Raising a lower bound a few operators at a time: 5 electrons in 4 orbitals of CuF₂H₂²⁻ with its Cu–F3 bond stretched to 3.70 Å

CuF₂H₂²⁻, square planar at the metal, with its Cu–F3 bond stretched from 1.85 to 3.70 Å. Bond lengths in Å: Cu–H4, Cu–H5 1.51. We keep 5 electrons in 4 atom-centred combinations of ROHF/def2-SVP orbitals of the doublet, and freeze the other 46. They are 1 = s(Cu), 2 = s(H4), 3 = s(H5), 4 = d(Cu).

Let a_p and b_p remove an up and a down electron from orbital p, and E_pq = a_p†a_q + b_p†b_q. Then H = Σ h_pq E_pq + ½ Σ (pq|rs) (E_pq E_rs − δ_qr E_ps) is defined by these rounded integrals, with h_pq = h_qp and (pq|rs) = (qp|rs) = (rs|pq). Any others are set to zero. That can drop small repulsion integrals. With that and the rounding, this H is only a model of the active space. Energies are in millihartree.
h11 = −1097, h22 = −1266, h33 = −1266, h44 = −1718, h12 = −174, h13 = −174, h14 = 321, h23 = 44, h24 = −3, h34 = −3
(11|11) = 329, (11|22) = 285, (11|33) = 285, (11|44) = 451, (22|22) = 632, (22|33) = 193, (22|44) = 326, (33|33) = 632, (33|44) = 326, (44|44) = 897
(12|12) = 12, (13|13) = 12, (14|14) = 77, (23|23) = 5, (24|24) = 5, (34|34) = 5
(11|14) = −62, (11|23) = −2, (11|24) = 9, (11|34) = 9, (22|12) = 21, (22|13) = −24, (22|14) = −32, (22|23) = 21, (22|24) = −15, (22|34) = 2, (33|12) = −24, (33|13) = 21, (33|14) = −32, (33|23) = 21, (33|24) = 2, (33|34) = −15, (44|12) = −8, (44|13) = −8, (44|14) = −208, (44|23) = −2, (44|24) = 38, (44|34) = 38
(12|13) = −6, (12|14) = 3, (12|23) = −3, (13|14) = 3, (13|23) = −3, (14|24) = −13, (14|34) = −13, (23|24) = −2, (23|34) = −2, (24|34) = 2

E₀ is the lowest energy of this finite-basis H for N↑ = 3 up and N↓ = 2 down electrons. Write u_p = a_p†a_p and d_p = b_p†b_p for the occupations. ⟨H⟩ is linear in the moments, the expectation values of normal-ordered products, which make up the reduced density matrices (RDMs). As H is real, we can take the state to be real, so that a product and its adjoint have the same moment. Minimizing ⟨H⟩ over all values of the moments that meet a chosen set of necessary conditions is a semidefinite program, and gives a lower bound (the variational 2-RDM method, or bootstrap).

The N-representability conditions that we impose are:
- Sum rules: ⟨(N↑ − 3)X⟩ = ⟨(N↓ − 2)X⟩ = 0, where X is 1, a_p†a_q or b_p†b_q.
- Box bounds: a product of occupations has a moment between 0 and 1, and any other moment is within ±0.5.
- ⟨A†A⟩ ≥ 0 for each single operator A that is a product of one or two creators or annihilators.
- The square O†O has ⟨O†O⟩ ≥ 0 for every real combination O of the operators in a chosen basis, so that their moment matrix ⟨A†B⟩ is positive semidefinite. It has a block for each way of changing N↑ and N↓: a†a (with b†b and 1), a†b, b†a, aa, ba, bb, a†a†, a†b†, b†b†, a, b, a† and b†. Complete blocks give the P (pair), Q (hole pair) and G (particle–hole) conditions.

This H is small enough to diagonalize, so we do that first. To make a trial state, we take the main kets of the exact lowest state, and optimize and round their amplitudes. This trial state, which we don't normalize, gives an upper bound. In its kets, pq creates the singlet pair a_p†b_q† + a_q†b_p†, pp creates a_p†b_p†, and a lone p creates a_p†.
ψ = 200|22 33 4⟩ + 126|12 33 4⟩ + 126|13 22 4⟩ − 74|11 23 4⟩ + 54|11 22 4⟩ + 54|11 33 4⟩ − 53|22 33 1⟩ + 28|11 22 3⟩ + 28|11 33 2⟩ + 19|22 44 3⟩ + 19|33 44 2⟩ − 12|23 44 1⟩ + 10|22 44 1⟩ + 10|33 44 1⟩ + 6|14 22 3⟩ + 6|14 33 2⟩
Its energy is U ≈ −4007.261, and its correlation energy, counted from the determinant of its most occupied natural orbitals, is 7.7. The orbitals hold 0.82, 1.60, 1.60 and 0.97 electrons, each rounded separately. By the gap we mean U minus the lower bound, and by a gain or loss a rise or fall of the lower bound. We also solve with complete blocks beforehand, and use that bound and E₀ to judge our progress and decide when to stop.

We start with these operators in the basis:
Complete blocks: aa, ba, bb
The bound is then −4568.

At each step we look for single operators or small groups that would rule out the current minimizer, and shortlist them, mainly by cheap estimates that use ψ. We try each candidate by solving again, and keep the one that raises the bound most per operator. Those that we show or work through are picked afterwards: the winner, and a sample that favours large gains and violations. Choices are made before rounding, and ties or very near ties are broken arbitrarily. Gains, losses and computed bounds follow from the rounded gaps, so a very small gain or loss shows as zero. Moments, matrix entries, weights and other diagnostics are each rounded from unrounded values, so they can disagree in the last digits, or show as zero when small. Numbers are computed in floating point unless they are called proved. Proved bounds are rounded outwards, and the windows between them come from the printed numbers, as do percentages. By the minimizer we mean the optimal moments, taken near their analytic centre if they aren't unique.

The dual solution is a certificate: it writes ⟨H⟩ as the bound plus nonnegative terms, such as weighted squares. A term's slack is its value in ψ, so the slacks add up to the gap and show where the bound, or ψ, falls short. In a tight certificate, an operator's square can therefore have a large weight only if the operator nearly annihilates ψ. A certificate's split into squares isn't unique, so squares that we quote in different places can come from different splits.

Step 1. The gap is 561. We try 22 candidates, and show 11.
Terms with most slack, taking at most one from each block: the square of a4a2 − a4a3 + 0.72 a3a2 − 0.32 a2a1 + … with weight 42 has 114; the square of b2a2 − b3a3 + 0.56 b2a1 − 0.56 b3a1 + … with weight 28 has 91; the square of b3b2 + 0.85 b4b2 − 0.85 b4b3 + 0.05 b2b1 + … with weight 70 has 27.
(a) The minimizer has ⟨a1†a4⟩ = −0.46 (−0.14 in ψ; coefficient 642 in ⟨H⟩, counting every term with this moment), ⟨u1⟩ = 0.70 (0.43 in ψ), ⟨a3†a4⟩ = −0.10 (0.08 in ψ; coefficient −6 in ⟨H⟩), ⟨u3⟩ = 0.79, ⟨u4⟩ = 0.71 and ⟨a1†a3⟩ = 0.41. For O = a1† + 0.8 a3† − 0.8 a4†,
⟨O†O⟩ = [1 − ⟨u1⟩] + 0.64[1 − ⟨u3⟩] + 0.64[1 − ⟨u4⟩] − 1.6⟨a1†a3⟩ + 1.6⟨a1†a4⟩ + 1.28⟨a3†a4⟩ = 0.30 + 0.13 + 0.19 − 0.66 − 0.74 − 0.13 = −0.91, against 0.066 in ψ.
Adding a1†, a3† and a4† gains 91.
(b) The minimizer has ⟨d3a1†a3⟩ = −0.29 (0.28 in ψ; coefficient 42 in ⟨H⟩), ⟨d3⟩ = 0.54, ⟨u1d3⟩ = 0.29 and ⟨u3d3⟩ = 0.33. For O = a1†b3† + a3†b3†,
⟨O†O⟩ = [1 − ⟨u1⟩ − ⟨d3⟩ + ⟨u1d3⟩] + [1 − ⟨u3⟩ − ⟨d3⟩ + ⟨u3d3⟩] + 2[⟨d3a1†a3⟩ − ⟨a1†a3⟩] = 0.05 + 0.00 − 1.40 = −1.35, against 0.04 in ψ.
Adding a1†b3† and a3†b3† gains 86.
(c) The minimizer has ⟨d4⟩ = 0.43 (0.01 in ψ), ⟨d4a1†a4⟩ = 0.23 (0.00 in ψ; coefficient −416 in ⟨H⟩), ⟨u1d4⟩ = 0.35 and ⟨u4d4⟩ = 0.15. For O = a4†b4† − 0.9 a1†b4†,
⟨O†O⟩ = [1 − ⟨u4⟩ − ⟨d4⟩ + ⟨u4d4⟩] + 0.81[1 − ⟨u1⟩ − ⟨d4⟩ + ⟨u1d4⟩] − 1.8[⟨d4a1†a4⟩ − ⟨a1†a4⟩] = 0.01 + 0.18 − 1.24 = −1.05, against 0.24 in ψ.
Adding a1†b4† and a4†b4† gains 138.
Gains from other candidates: a1†b1, a3†b2 and a4†b2 → 98; a1†b2, a3†b2 and a4†b2 → 104; a1†b3, a2†b3 and a4†b3 → 104; a3†b2 and a4†b2 → 41; a1†a2†, a1†a3† and a1†a4† → 125; a1†b2†, a2†b1† and a2†b2† → 168; a1†b2† and a2†b2† → 86; a1†b4†, a4†b1† and a4†b4† → 207.
We keep a1†b4† and a4†b4†. To see why a4†b4† and a1†b4† go together, note that a4†b4†|22 33 1⟩ = −a1†b4†|22 33 4⟩. These kets have amplitudes −53 and 200 in ψ, so they cancel in a4†b4† − 0.27 a1†b4†. Its square averages to 0.00032 in ψ, against 0.036 for a4†b4† alone. The new certificate has a1†b4† in the square of a4†b4† − 0.43 a1†b4†, with weight 358, and its cross terms with a1†b4† supply −305 of the coefficient −416 of ⟨d4a1†a4⟩ in ⟨H⟩.

Step 2. The gap is 423. We try 22 candidates, and show 8.
(a) The minimizer has ⟨a1†b1†b2a3⟩ = 0.5 (0.12 in ψ; coefficient −12 in ⟨H⟩), ⟨d2⟩ = 0.53 (0.80 in ψ), ⟨u3b1†b2⟩ = 0.46 (0.26 in ψ; coefficient −48 in ⟨H⟩), ⟨d1⟩ = 0.55, ⟨u1d2⟩ = 0.29, ⟨u3d1⟩ = 0.40, ⟨u3d2⟩ = 0.53, ⟨b1†b2⟩ = 0.22 and ⟨d2a1†a3⟩ = 0.39. For O = a1†b2 + a3†b1 + a3†b2,
⟨O†O⟩ = [⟨d2⟩ − ⟨u1d2⟩] + [⟨d1⟩ − ⟨u3d1⟩] + [⟨d2⟩ − ⟨u3d2⟩] − 2⟨a1†b1†b2a3⟩ − 2⟨d2a1†a3⟩ + 2[⟨b1†b2⟩ − ⟨u3b1†b2⟩] = 0.24 + 0.15 + 0.00 − 1.00 − 0.78 − 0.48 = −1.87, against 0.06 in ψ.
Adding a1†b2, a3†b1 and a3†b2 gains 83.
(b) The minimizer has ⟨u4b1†b4⟩ = 0.20 (−0.06 in ψ; coefficient −416 in ⟨H⟩), ⟨b1†b4⟩ = −0.30 (−0.06 in ψ; coefficient 642 in ⟨H⟩), ⟨d4⟩ = 0.40 (0.01 in ψ), ⟨u4⟩ = 0.70, ⟨u4d1⟩ = 0.34 and ⟨u4d4⟩ = 0.15. For O = a4†b4† − 0.9 a4†b1†,
⟨O†O⟩ = [1 − ⟨u4⟩ − ⟨d4⟩ + ⟨u4d4⟩] + 0.81[1 − ⟨u4⟩ − ⟨d1⟩ + ⟨u4d1⟩] − 1.8[⟨u4b1†b4⟩ − ⟨b1†b4⟩] = 0.05 + 0.07 − 0.90 = −0.78, against 0.059 in ψ.
Adding a4†b1† gains 69.
Gains from other candidates: a1†a2†, a1†a3† and a1†a4† → 57; a2†a3†, a2†a4† and a3†a4† → 57; a1†b1† → 9; a1†b3† and a3†b3† → 92; a2†b2† → 13; a2†b3† → 11.
We keep a4†b1†, which puts a pair into s(Cu) and d(Cu). The new certificate has a4†b1† in the square of a4†b4† − 0.63 a4†b1† − 0.28 a1†b4†, with weight 165, and its cross terms with a4†b1† supply −209 of the coefficient −416 of ⟨u4b1†b4⟩ in ⟨H⟩.

Step 3. The gap is 354. We try 22 candidates, and show 8.
Slack in each block or other part of the certificate, leaving out any that rounds to zero: box bounds 71, single operators 51, aa 15, ba 179, bb 14, a†b† 24.
(a) The minimizer has ⟨u1⟩ = 0.685 (0.43 in ψ), ⟨a1†b3†b1a4⟩ = −0.128 (−0.05 in ψ; coefficient 6 in ⟨H⟩), ⟨u4⟩ = 0.64, ⟨d1⟩ = 0.47, ⟨d3⟩ = 0.633, ⟨u1d3⟩ = 0.318 and ⟨u4d1⟩ = 0.26. For O = a1†b3† + 0.6 a4†b1†,
⟨O†O⟩ = [1 − ⟨u1⟩ − ⟨d3⟩ + ⟨u1d3⟩] + 0.36[1 − ⟨u4⟩ − ⟨d1⟩ + ⟨u4d1⟩] + 1.2⟨a1†b3†b1a4⟩ = 0.000 + 0.054 − 0.154 = −0.100, against 0.066 in ψ.
Adding a1†b3† gains 3.
(b) The minimizer has ⟨a2†b2†b1a4⟩ = 0.30 (0.02 in ψ; coefficient 0 in ⟨H⟩), ⟨u2d2⟩ = 0.47 (0.63 in ψ), ⟨u2⟩ = 0.84 and ⟨d2⟩ = 0.63. For O = a2†b2† − 0.8 a4†b1†,
⟨O†O⟩ = [1 − ⟨u2⟩ − ⟨d2⟩ + ⟨u2d2⟩] + 0.64[1 − ⟨u4⟩ − ⟨d1⟩ + ⟨u4d1⟩] − 1.6⟨a2†b2†b1a4⟩ = 0.00 + 0.10 − 0.48 = −0.38, against 0.002 in ψ.
Adding a2†b2† gains 23.
(c) The minimizer has ⟨u2b1†b2⟩ = −0.35 (0.28 in ψ; coefficient 42 in ⟨H⟩) and ⟨d2a1†a2⟩ = −0.23 (0.28 in ψ; coefficient 42 in ⟨H⟩). For A = a2†b2†, B = a1†b2† and C = a2†b1†,
⟨A†A⟩ = 1 − ⟨u2⟩ − ⟨d2⟩ + ⟨u2d2⟩ = 0
⟨A†B⟩ = −⟨a1†a2⟩ + ⟨d2a1†a2⟩ = −0.64, ⟨B†B⟩ = 1 − ⟨u1⟩ − ⟨d2⟩ + ⟨u1d2⟩ = 0
⟨A†C⟩ = −⟨b1†b2⟩ + ⟨u2b1†b2⟩ = −0.61, ⟨B†C⟩ = ⟨a1†b2†b1a2⟩ = 0.23, ⟨C†C⟩ = 1 − ⟨u2⟩ − ⟨d1⟩ + ⟨u2d1⟩ = 0.03
So O = A + 0.7B + 0.6C has ⟨O†O⟩ = −1.4, against 0.09 in ψ.
Adding a1†b2†, a2†b1† and a2†b2† gains 159, and separately they gain 3, 8 and 23.
Gains from other candidates: a1†a2 and a3†a2 → 38; a1†a3 and a2†a3 → 38; a1†b1 and a2†b3 → 35; a1†b2† and a2†b2† → 93; a4†b3† → 10.
We keep a1†b2†, a2†b1† and a2†b2†. The operator a2†b1† + 1.8 a2†b2† puts an electron into the bonding combination of s(Cu) and s(H4), φ1 + 1.8φ2 (where φ_p is orbital p), which already holds 0.99 down electrons. So its square averages to only 0.011 in ψ, against 0.13 for a2†b1† alone. The new certificate has a2†b1† in the square of a2†b2† + 0.35 a2†b1† − 0.16 a4†b4† + 0.12 a1†b4† + …, with weight 197, and its cross terms with a2†b1† supply −139 of the coefficient −348 of ⟨b1†b2⟩ in ⟨H⟩.

In tables, O combines the new operators, and perhaps some already in the basis, so that its square has a negative average at the minimizer.

Step 4. The gap is 194.9. We try 22 candidates, and show 7.
Terms with most slack: the square of b2a3 − 0.69 b1a1 − 0.5 b2a1 + 0.49 b1a4 + … with weight 39 has 42; the square of a4a3 − 0.75 a4a2 − 0.53 a3a2 − 0.32 a3a1 + … with weight 13 has 26.
The off-diagonal moments that lower the minimizer's energy most, relative to ψ, are ⟨a1†a4⟩ = −0.28 (−0.14 in ψ; coefficient 642 in ⟨H⟩), ⟨b1†b4⟩ = −0.17 (−0.06 in ψ; coefficient 642 in ⟨H⟩) and ⟨a1†a3⟩ = 0.44 (0.33 in ψ; coefficient −348 in ⟨H⟩).
The minimizer has ⟨a2†b1†b3a3⟩ = −0.36 (−0.06 in ψ; coefficient −6 in ⟨H⟩) and ⟨a3†b3†b1a4⟩ = 0.31 (0.02 in ψ; coefficient 0 in ⟨H⟩). For A = a3†b3†, B = a2†b1† and C = a4†b1†,
⟨A†A⟩ = 1 − ⟨u3⟩ − ⟨d3⟩ + ⟨u3d3⟩ = 0
⟨A†B⟩ = ⟨a2†b1†b3a3⟩ = −0.36, ⟨B†B⟩ = 1 − ⟨u2⟩ − ⟨d1⟩ + ⟨u2d1⟩ = 0.20
⟨A†C⟩ = ⟨a3†b3†b1a4⟩ = 0.31, ⟨B†C⟩ = −⟨a2†a4⟩ + ⟨d1a2†a4⟩ = 0.05, ⟨C†C⟩ = 1 − ⟨u4⟩ − ⟨d1⟩ + ⟨u4d1⟩ = 0.16
So O = A + 0.6B − 0.6C has ⟨O†O⟩ = −0.71, against 0.024 in ψ.
Adding a3†b3† gains 34.1.
Other candidates:
add | O | ⟨O†O⟩ | in ψ | gain
a1†a3, a2†a3, a4†a3 | a2†a3 + 0.9 a1†a3 − 0.9 a4†a3 | −1.8 | 0.01 | 52.3
a1†b2, a3†b2 | a3†b2 + 0.8 a1†b2 | −0.68 | 0.024 | 30.4
a1†a2†, a1†a3†, a1†a4† | a1†a2† + a1†a3† − 0.8 a1†a4† | −1.2 | 0 | 27.2
a2†b4† | a2†b4† − 0.9 a4†b4† + 0.7 a1†b4† | −0.82 | 0.011 | 28.2
a4†b2† | a2†b2† − a4†b2† | −1.0 | 0.05 | 31.5
a4†b3† | a2†b1† + 0.9 a4†b3† | −0.33 | 0.19 | 19.5
We keep a3†b3†, which puts a pair into s(H5).

Step 5. The gap is 160.8. We try 22 candidates, and show 11.
(a) The minimizer has ⟨a2†a4⟩ = −0.24 (0.08 in ψ; coefficient −6 in ⟨H⟩), ⟨d2a2†a4⟩ = 0.27 (0.07 in ψ; coefficient −30 in ⟨H⟩), ⟨u4d2⟩ = 0.48 (0.77 in ψ), ⟨u2⟩ = 0.85, ⟨u4⟩ = 0.75, ⟨d2⟩ = 0.73 and ⟨u2d2⟩ = 0.60. For O = a2†b2† − a4†b2†,
⟨O†O⟩ = [1 − ⟨u2⟩ − ⟨d2⟩ + ⟨u2d2⟩] + [1 − ⟨u4⟩ − ⟨d2⟩ + ⟨u4d2⟩] − 2[⟨d2a2†a4⟩ − ⟨a2†a4⟩] = 0.02 + 0.00 − 1.02 = −1.00, against 0.05 in ψ.
Adding a4†b2† gains 27.7.
(b) The minimizer has ⟨u3a1†a2⟩ = 0.5 (0.33 in ψ; coefficient −42 in ⟨H⟩), ⟨u1u3⟩ = 0.40 (0.24 in ψ), ⟨u3⟩ = 0.80 and ⟨u2u3⟩ = 0.65. For O = a2†a3 + 0.8 a1†a3,
⟨O†O⟩ = [⟨u3⟩ − ⟨u2u3⟩] + 0.64[⟨u3⟩ − ⟨u1u3⟩] − 1.6⟨u3a1†a2⟩ = 0.15 + 0.26 − 0.80 = −0.39, against 0.028 in ψ.
Adding a1†a3 and a2†a3 gains 28.7.
(c) The minimizer has ⟨d3a1†a3⟩ = 0.06 (0.28 in ψ; coefficient 42 in ⟨H⟩), ⟨a1†a3⟩ = 0.44 (0.33 in ψ; coefficient −348 in ⟨H⟩), ⟨u1⟩ = 0.60 (0.43 in ψ), ⟨d3⟩ = 0.69, ⟨u1d3⟩ = 0.29 and ⟨u3d3⟩ = 0.49. For O = a1†b3† + a3†b3†,
⟨O†O⟩ = [1 − ⟨u1⟩ − ⟨d3⟩ + ⟨u1d3⟩] + [1 − ⟨u3⟩ − ⟨d3⟩ + ⟨u3d3⟩] + 2[⟨d3a1†a3⟩ − ⟨a1†a3⟩] = 0.00 + 0.00 − 0.76 = −0.76, against 0.036 in ψ.
Adding a1†b3† gains 38.9.
Gains from other candidates: a1†a2 and a3†a2 → 28.7; a2†b3 and a4†b3 → 10.5; a1†a2† and a1†a3† → 14.7; a2†b4† → 24.0; a3†b1† → 23.0; a3†b4† → 11.7; a4†b3† → 16.3; a1†, a2† and a4† → 31.0.
We keep a1†b3†, which puts a pair into s(Cu) and s(H5). The operator a1†b3† + 1.7 a3†b3† puts an electron into the bonding combination of s(Cu) and s(H5), φ1 + 1.7φ3, which already holds 1.00 up electrons. So its square averages to only 0.0065 in ψ, against 0.12 for a1†b3† alone. The new certificate has a1†b3† in the square of a1†b3† + 0.99 a3†b3† − 0.69 a2†b1† + 0.45 a4†b1† + …, with weight 54, and its cross terms with a1†b3† supply −107 of the coefficient −348 of ⟨a1†a3⟩ in ⟨H⟩.

Step 6. The gap is 121.9. We try 22 candidates, and show 6.
Terms with most slack: the square of a4a3 − 0.99 a4a2 − 0.83 a3a2 − 0.4 a4a1 + … with weight 10 has 28; the square of b3a3 + 0.87 b2a3 − 0.71 b3a4 − 0.64 b1a1 + … with weight 17 has 24; 58(0.5 − ⟨u2a1†a3⟩) has 10.
Off the diagonal, the energy is lowered most by ⟨a1†a4⟩ = −0.23 (−0.14 in ψ; coefficient 642 in ⟨H⟩), ⟨b1†b4⟩ = −0.14 (−0.06 in ψ; coefficient 642 in ⟨H⟩) and ⟨a1†a3⟩ = 0.46 (0.33 in ψ; coefficient −348 in ⟨H⟩).
add | O | ⟨O†O⟩ | in ψ | gain
a1†a2, a3†a2 | a3†a2 + 0.7 a1†a2 | −0.34 | 0.010 | 24.1
a1†b2, a3†b2, a4†b2 | a3†b2 − 0.7 a4†b2 + 0.5 a1†b2 | −0.84 | 0.034 | 18.9
a3†b1† | a3†b1† + a3†b3† | −0.64 | 0.045 | 42.7
a4†b2† | a2†b2† − a4†b2† | −0.90 | 0.055 | 16.0
a1†, a3† | a3† + 0.7 a1† | −0.28 | 0.010 | 17.3
a1†, a3†, a4† | a3† + 0.7 a1† − 0.7 a4† | −0.75 | 0.007 | 31.8
We keep a3†b1†, which puts a pair into s(Cu) and s(H5). The operator a3†b1† + 1.8 a3†b3† puts an electron into the bonding combination of s(Cu) and s(H5), φ1 + 1.8φ3, which already holds 0.99 down electrons. So its square averages to only 0.011 in ψ, against 0.13 for a3†b1† alone. The new certificate has a3†b1† in the square of a3†b1† − 0.71 a1†b2† + 0.58 a3†b3† + 0.35 a2†b2† + …, with weight 79, and its cross terms with a3†b1† supply −92 of the coefficient −348 of ⟨b1†b3⟩ in ⟨H⟩.

Step 7. The gap is 79.2. We try 22 candidates, and show 8.
Terms with most slack: the square of a3a2 + 0.65 a4a2 − 0.65 a4a3 + 0.13 a2a1 + … with weight 15 has 22; the square of b2a2 − b3a3 − 0.84 b2a1 + 0.84 b3a1 + … with weight 26 has 11.
Off the diagonal, the energy is lowered most by ⟨a1†a4⟩ = −0.22 (−0.14 in ψ; coefficient 642 in ⟨H⟩), ⟨b1†b4⟩ = −0.11 (−0.06 in ψ; coefficient 642 in ⟨H⟩), ⟨a1†a2⟩ = 0.41 (0.33 in ψ; coefficient −348 in ⟨H⟩) and ⟨a1†a3⟩ = 0.41 (0.33 in ψ; coefficient −348 in ⟨H⟩).
add | O | ⟨O†O⟩ | in ψ | gain
a1†a3, a2†a3 | a2†a3 + 0.8 a1†a3 | −0.36 | 0.028 | 17.3
a2†b3, a3†b2, a4†b1 | a4†b1 − 0.6 a2†b3 − 0.6 a3†b2 | −0.90 | 0.17 | 15.0
a1†a2†, a1†a3†, a3†a4† | a1†a2† + 0.9 a3†a4† + 0.5 a1†a3† | −0.93 | 0 | 20.1
a1†b1† | a1†b1† + 0.6 a2†b1† + 0.6 a3†b1† | −0.54 | 0.020 | 20.9
a2†b4† | a2†b4† − 0.9 a4†b4† + 0.7 a1†b4† | −0.71 | 0.011 | 20.3
a4†b2† | a2†b2† − 0.9 a4†b2† | −0.70 | 0.051 | 20.4
a4†b3† | a3†b3† − 0.9 a4†b3† | −0.70 | 0.051 | 20.4
a1†, a2†, a4† | a2† + 0.7 a1† − 0.7 a4† | −0.65 | 0.007 | 20.0
We keep a1†b1†, which puts a pair into s(Cu). The operator a1†b1† + 1.7 a2†b1† puts an electron into the bonding combination of s(Cu) and s(H4), φ1 + 1.7φ2, which already holds 1.00 up electrons. So its square averages to only 0.0017 in ψ, against 0.33 for a1†b1† alone. The new certificate has a1†b1† in the square of a1†b1† + 0.47 a2†b1† + 0.47 a3†b1† + 0.2 a1†b2† + …, with weight 114, and its cross terms with a1†b1† supply −107 of the coefficient −348 of ⟨a1†a3⟩ in ⟨H⟩.

Step 8. The gap is 58.3. We try 22 candidates, and show 9.
Terms with most slack: the square of b1a4 + 0.51 b1a2 + 0.51 b1a3 − 0.33 b2a1 + … with weight 76 has 19; the square of a3a2 + 0.62 a2a1 − 0.62 a3a1 + 0.13 a4a2 + … with weight 27 has 6; the square of a4†b4† − 0.74 a4†b1† − 0.47 a1†b4† + 0.24 a2†b2† + … with weight 193 has 5.
add | O | ⟨O†O⟩ | in ψ | gain
a1†a2, a3†a2 | a3†a2 + 0.7 a1†a2 | −0.31 | 0.010 | 10.8
a1†a3, u2, a2†a3 | a2†a3 + 0.9 a1†a3 − 0.3 u2 | −0.51 | 0.067 | 13.3
a2†a3†, a2†a4†, a3†a4† | a2†a4† − a3†a4† + 0.8 a2†a3† | −1.2 | 0 | 21.1
a2†b4† | a2†b4† − 0.8 a4†b4† + 0.7 a1†b4† | −0.60 | 0.008 | 18.6
a3†b2† | a3†b2† + 0.9 a4†b1† | −0.36 | 0.12 | 7.4
a3†b4† | a3†b4† − 0.8 a4†b4† + 0.7 a1†b4† | −0.60 | 0.008 | 18.6
a4†b2† | a2†b2† − 0.9 a4†b2† | −0.58 | 0.051 | 20.0
a4†b3† | a3†b3† − 0.9 a4†b3† | −0.58 | 0.051 | 20.0
a1†, a3†, a4† | a3† − 0.8 a4† + 0.7 a1† | −0.61 | 0.009 | 13.4
We keep a4†b2†, which puts a pair into s(H4) and d(Cu). The operator a4†b2† + 0.6 a4†b1† puts an electron into the bonding combination of s(H4) and s(Cu), φ2 + 0.6φ1, which already holds 0.99 down electrons. So its square averages to only 0.00062 in ψ, against 0.0067 for a4†b2† alone. The new certificate has a4†b2† in the square of a2†b2† − 0.51 a4†b1† − 0.5 a3†b1† − 0.41 a4†b2† + …, with weight 66.

Step 9. The gap is 38.3. We try 22 candidates, and show 11.
Terms with most slack: the square of b1a4 − 0.85 b2a1 + 0.42 b1a3 + 0.41 b1a2 + … with weight 51 has 11; the square of a4†b4† − 0.49 a1†b4† − 0.48 a4†b1† + 0.35 a2†b2† + … with weight 172 has 5.
(a) The minimizer has ⟨u3a1†a2⟩ = 0.5 (0.33 in ψ; coefficient −42 in ⟨H⟩), ⟨u2u3⟩ = 0.71 (0.60 in ψ), ⟨u3⟩ = 0.86 and ⟨u1u3⟩ = 0.36. For O = a2†a3 + 0.7 a1†a3,
⟨O†O⟩ = [⟨u3⟩ − ⟨u2u3⟩] + 0.49[⟨u3⟩ − ⟨u1u3⟩] − 1.4⟨u3a1†a2⟩ = 0.15 + 0.25 − 0.70 = −0.30, against 0.010 in ψ.
Adding a1†a3 and a2†a3 gains 11.6.
(b) The minimizer has ⟨u2b2†b4⟩ = 0.14 (−0.04 in ψ; coefficient −30 in ⟨H⟩) and ⟨d4⟩ = 0.11 (0.01 in ψ). For A = a2†b2†, B = a2†b4† and C = a1†b4†,
⟨A†A⟩ = 1 − ⟨u2⟩ − ⟨d2⟩ + ⟨u2d2⟩ = 0.01
⟨A†B⟩ = −⟨b2†b4⟩ + ⟨u2b2†b4⟩ = 0.22, ⟨B†B⟩ = 1 − ⟨u2⟩ − ⟨d4⟩ + ⟨u2d4⟩ = 0.15
⟨A†C⟩ = ⟨a1†b4†b2a2⟩ = 0.01, ⟨B†C⟩ = −⟨a1†a2⟩ + ⟨d4a1†a2⟩ = −0.33, ⟨C†C⟩ = 1 − ⟨u1⟩ − ⟨d4⟩ + ⟨u1d4⟩ = 0.48
So O = A − B − 0.5C has ⟨O†O⟩ = −0.50, against 0.028 in ψ.
Adding a2†b4† gains 18.3.
(c) The minimizer has ⟨a3†b1†b3a4⟩ = −0.22 (0.03 in ψ; coefficient 0 in ⟨H⟩) and ⟨a1†b1†b3a4⟩ = −0.19 (−0.05 in ψ; coefficient 6 in ⟨H⟩). For A = a3†b1†, B = a4†b3† and C = a1†b1†,
⟨A†A⟩ = 1 − ⟨u3⟩ − ⟨d1⟩ + ⟨u3d1⟩ = 0.12
⟨A†B⟩ = ⟨a3†b1†b3a4⟩ = −0.22, ⟨B†B⟩ = 1 − ⟨u4⟩ − ⟨d3⟩ + ⟨u4d3⟩ = 0.10
⟨A†C⟩ = −⟨a1†a3⟩ + ⟨d1a1†a3⟩ = −0.17, ⟨B†C⟩ = ⟨a1†b1†b3a4⟩ = −0.19, ⟨C†C⟩ = 1 − ⟨u1⟩ − ⟨d1⟩ + ⟨u1d1⟩ = 0.27
So O = A + B + 0.7C has ⟨O†O⟩ = −0.59, against 0.002 in ψ.
Adding a4†b3† gains 8.1.
Gains from other candidates: a1†b1 and a3†b1 → 9.2; a1†b3 and a3†b3 → 9.2; a1†a2† and a1†a3† → 9.1; a2†a3†, a2†a4† and a3†a4† → 13.4; a2†a4† and a3†a4† → 9.1; a2†b3† → 6.7; a3†b2† → 15.8; a3†b4† → 22.1.
We keep a3†b4†, which puts a pair into s(H5) and d(Cu). Note that a3†b4†|13 22 4⟩ = −a1†b4†|22 33 4⟩. These kets have amplitudes 126 and 200 in ψ, so they cancel in a3†b4† + 0.63 a1†b4†. Its square averages to 0.0038 in ψ, against 0.20 for a3†b4† alone. The new certificate has a3†b4† in the square of a3†b4† − 0.92 a4†b4† − 0.77 a3†b3† + 0.67 a1†b4† − 0.14 a4†b1† + …, with weight 35, and its cross terms with a3†b4† supply −10 of the coefficient −26 of ⟨a3†b4†b1a4⟩ in ⟨H⟩.

Step 10. The gap is 16.19. We try 22 candidates, and show 9.
Slack by part: single operators 1.0, aa 1.0, ba 11.7, bb 0.3, a†b† 2.2.
(a) The minimizer has ⟨u3a1†a2⟩ = 0.44 (0.33 in ψ; coefficient −42 in ⟨H⟩), ⟨u2u3⟩ = 0.70 (0.60 in ψ), ⟨u3⟩ = 0.83 and ⟨u1u3⟩ = 0.30. For O = a2†a3 + 0.6 a1†a3,
⟨O†O⟩ = [⟨u3⟩ − ⟨u2u3⟩] + 0.36[⟨u3⟩ − ⟨u1u3⟩] − 1.2⟨u3a1†a2⟩ = 0.13 + 0.19 − 0.53 = −0.21, against 0.003 in ψ.
Adding a1†a3 and a2†a3 gains 5.15.
(b) The minimizer has ⟨d3a1†a2⟩ = 0.16 (0.26 in ψ; coefficient −48 in ⟨H⟩), ⟨u2d3⟩ = 0.57 (0.65 in ψ), ⟨a1†a2⟩ = 0.38 (0.33 in ψ; coefficient −348 in ⟨H⟩), ⟨u1⟩ = 0.47, ⟨u2⟩ = 0.87, ⟨d3⟩ = 0.70 and ⟨u1d3⟩ = 0.31. For O = a2†b3† + 0.7 a1†b3†,
⟨O†O⟩ = [1 − ⟨u2⟩ − ⟨d3⟩ + ⟨u2d3⟩] + 0.49[1 − ⟨u1⟩ − ⟨d3⟩ + ⟨u1d3⟩] + 1.4[⟨d3a1†a2⟩ − ⟨a1†a2⟩] = 0.00 + 0.07 − 0.31 = −0.24, against 0.001 in ψ.
Adding a2†b3† gains 5.11.
(c) The minimizer has ⟨d4⟩ = 0.13 (0.01 in ψ) and ⟨a2†a4⟩ = −0.06 (0.08 in ψ; coefficient −6 in ⟨H⟩). For A = a2†b4†, B = a4†b4† and C = a1†b4†,
⟨A†A⟩ = 1 − ⟨u2⟩ − ⟨d4⟩ + ⟨u2d4⟩ = 0.13
⟨A†B⟩ = −⟨a2†a4⟩ + ⟨d4a2†a4⟩ = 0.04, ⟨B†B⟩ = 1 − ⟨u4⟩ − ⟨d4⟩ + ⟨u4d4⟩ = 0.07
⟨A†C⟩ = −⟨a1†a2⟩ + ⟨d4a1†a2⟩ = −0.32, ⟨B†C⟩ = −⟨a1†a4⟩ + ⟨d4a1†a4⟩ = 0.16, ⟨C†C⟩ = 1 − ⟨u1⟩ − ⟨d4⟩ + ⟨u1d4⟩ = 0.50
So O = A − 0.8B + 0.7C has ⟨O†O⟩ = −0.27, against 0.008 in ψ.
Adding a2†b4† gains 6.43.
Gains from other candidates: a1†b2 and a2†b2 → 4.35; a1†a2† and a1†a3† → 3.85; a2†b4† and a4†b3† → 9.02; a3†b2† → 6.04; a4†b3† → 4.77; a1† and a2† → 3.82.
We keep a2†b4†, which puts a pair into s(H4) and d(Cu). Note that a2†b4†|12 33 4⟩ = −a1†b4†|22 33 4⟩. These kets have amplitudes 126 and 200 in ψ, so they cancel in a2†b4† + 0.63 a1†b4†. Its square averages to 0.0038 in ψ, against 0.20 for a2†b4† alone. The new certificate has a2†b4† in the square of a2†b4† + 0.42 a1†b4† − 0.36 a2†b1† − 0.36 a3†b4† + …, with weight 60, and its cross terms with a2†b4† supply 43 of the coefficient 88 of ⟨a2†a3⟩ in ⟨H⟩.

Step 11. The gap is 9.76. We try 22 candidates, and show 9.
Slack by part: single operators 0.2, aa 0.7, ba 6.7, bb 0.3, a†b† 1.9.
add | O | ⟨O†O⟩ | in ψ | gain
a1†a2, a3†a2 | a3†a2 + 0.6 a1†a2 | −0.078 | 0.0030 | 1.06
a1†b3, a3†b3 | a3†b3 + 0.7 a1†b3 | −0.042 | 0.0024 | 0.97
a3†b3, a4†b3 | a4†b3 + 0.7 a3†b3 | −0.11 | 0.016 | 1.07
a4†b2, a4†b3 | a4†b2 + a4†b3 | −0.17 | 0.046 | 0.66
a1†a2†, a1†a3† | a1†a2† + a1†a3† | −0.13 | 0 | 0.87
a1†a4†, a2†a4† | a1†a4† + a2†a4† | −0.079 | 0 | 0.73
a2†b3† | a2†b3† + 0.7 a1†b3† + 0.7 a2†b2† | −0.16 | 0.007 | 1.98
a3†b2† | a3†b2† + 0.6 a1†b2† + 0.6 a4†b2† | −0.16 | 0.002 | 2.94
a4†b3† | a4†b3† − 0.8 a3†b3† − 0.8 a4†b2† | −0.27 | 0.020 | 2.59
We keep a3†b2†, which puts a pair into s(H4) and s(H5). Note that a3†b2†|11 23 4⟩ = −a1†b1†|22 33 4⟩. These kets have amplitudes −74 and 200 in ψ, so they cancel in a3†b2† − 0.37 a1†b1†. Its square averages to 0.0020 in ψ, against 0.046 for a3†b2† alone. The new certificate has a3†b2† in the square of a3†b2† − 0.75 a1†b1† + 0.49 a3†b3† − 0.24 a1†b2† + …, with weight 66, and its cross terms with a3†b2† supply −33 of the coefficient −48 of ⟨d2a1†a3⟩ in ⟨H⟩.

Steps 12 to 18, showing only what we keep:
step | gap | add | O | ⟨O†O⟩ | in ψ | gain
12 | 6.82 | a2†b3† | a2†b3† + 0.8 a2†b2† + 0.7 a1†b2† | −0.13 | 0.009 | 2.20
13 | 4.62 | a4†b3† | a4†b3† − 0.8 a3†b2† − 0.6 a1†b3† | −0.071 | 0.0024 | 1.75
14 | 2.866 | a2†b1, a4†b4 | a4†b4 + 0.3 a2†b1 | −0.0042 | 0.0030 | 0.642
15 | 2.224 | a1†b1, a1†b2, a1†b3 | a1†b1 − 0.6 a1†b2 − 0.6 a1†b3 | −0.0058 | 0 | 0.568
16 | 1.656 | a3†b2 | a2†b1 + 0.8 a3†b2 + 0.7 a1†b1 + 0.35 a1†b2 | −0.0020 | 0.00084 | 0.253
17 | 1.403 | a3†b1 | a3†b1 − 0.6 a3†b2 + 0.26 a1†b3 | −0.0023 | 0.00007 | 0.232
18 | 1.171 | a1†a2, a1†a3, a2†a3, a3†a2 | a2†a3 − a3†a2 − 0.6 a1†a2 + 0.6 a1†a3 | −0.019 | 0.0060 | 0.507

With 27 operators added, the bound is −4007.925 and the gap is 0.664. We stop here to keep the program small.

Gains from completing one block: a†a → 0.594; a†b → 0.136; b†a → 0.000; a†a† → 0.331; b†b† → 0.000.
Completing every block, which gives all of P, Q and G, would leave a gap of 0.048. Adding the T1 and T2 conditions as well, ⟨O†O + OO†⟩ ≥ 0 for every cubic O, would leave 0.048.

To see which of the first 17 choices still matter, we take each out of the final basis in turn:
operators | gain when added | loss if removed now
a1†b4†, a4†b4† | 138 | 81.6
a4†b1† | 69 | 4.44
a1†b2†, a2†b1†, a2†b2† | 159 | 23.23
a3†b3† | 34.1 | 7.15
a1†b3† | 38.9 | 1.004
a3†b1† | 42.7 | 2.011
a1†b1† | 20.9 | 1.433
a4†b2† | 20.0 | 0.659
a3†b4† | 22.1 | 0.196
a2†b4† | 6.43 | 0.329
a3†b2† | 2.94 | 0.831
a2†b3† | 2.20 | 0.655
a4†b3† | 1.75 | 0.658
a2†b1, a4†b4 | 0.642 | 0.834
a1†b1, a1†b2, a1†b3 | 0.568 | 0.990
a3†b2 | 0.253 | 0.310
a3†b1 | 0.232 | 0.275

The sum-of-squares certificate for the conditions that we chose, rounded to rational numbers and verified in exact arithmetic, proves E₀ ≥ −4007.926. These are some of its main squares:
weight | operator | slack
581 | a4†b4† − 0.33 a4†b1† − 0.25 a1†b4† + 0.1 a1†b1† + … | 0.01
345 | a2†b1† − 0.32 a3†b1† + 0.21 a1†b1† − 0.18 a1†b3† + … | 0.004
210 | a2†b1 + 0.68 a3†b2 + 0.57 a1†b2 + 0.28 a1†b3 + … | 0.01
172 | b1a1 − 0.59 b1a3 − 0.55 b3a1 − 0.54 b2a1 + … | 0.04
144 | a1†b2† + 0.57 a1†b1† + 0.34 a4†b2† + 0.24 a1†b3† + … | 0.005
120 | a1†b1 − 0.82 a1†b3 − 0.8 a3†b1 − 0.61 a1†b2 + … | 0.004

With the trial state, we have proved −4007.926 ≤ E₀ ≤ −4007.261, a window of 0.665, or 8.6% of ψ's correlation energy. Our earlier diagonalization gave E₀ ≈ −4007.309, so the lower bound is off by 0.617 and the upper by 0.048.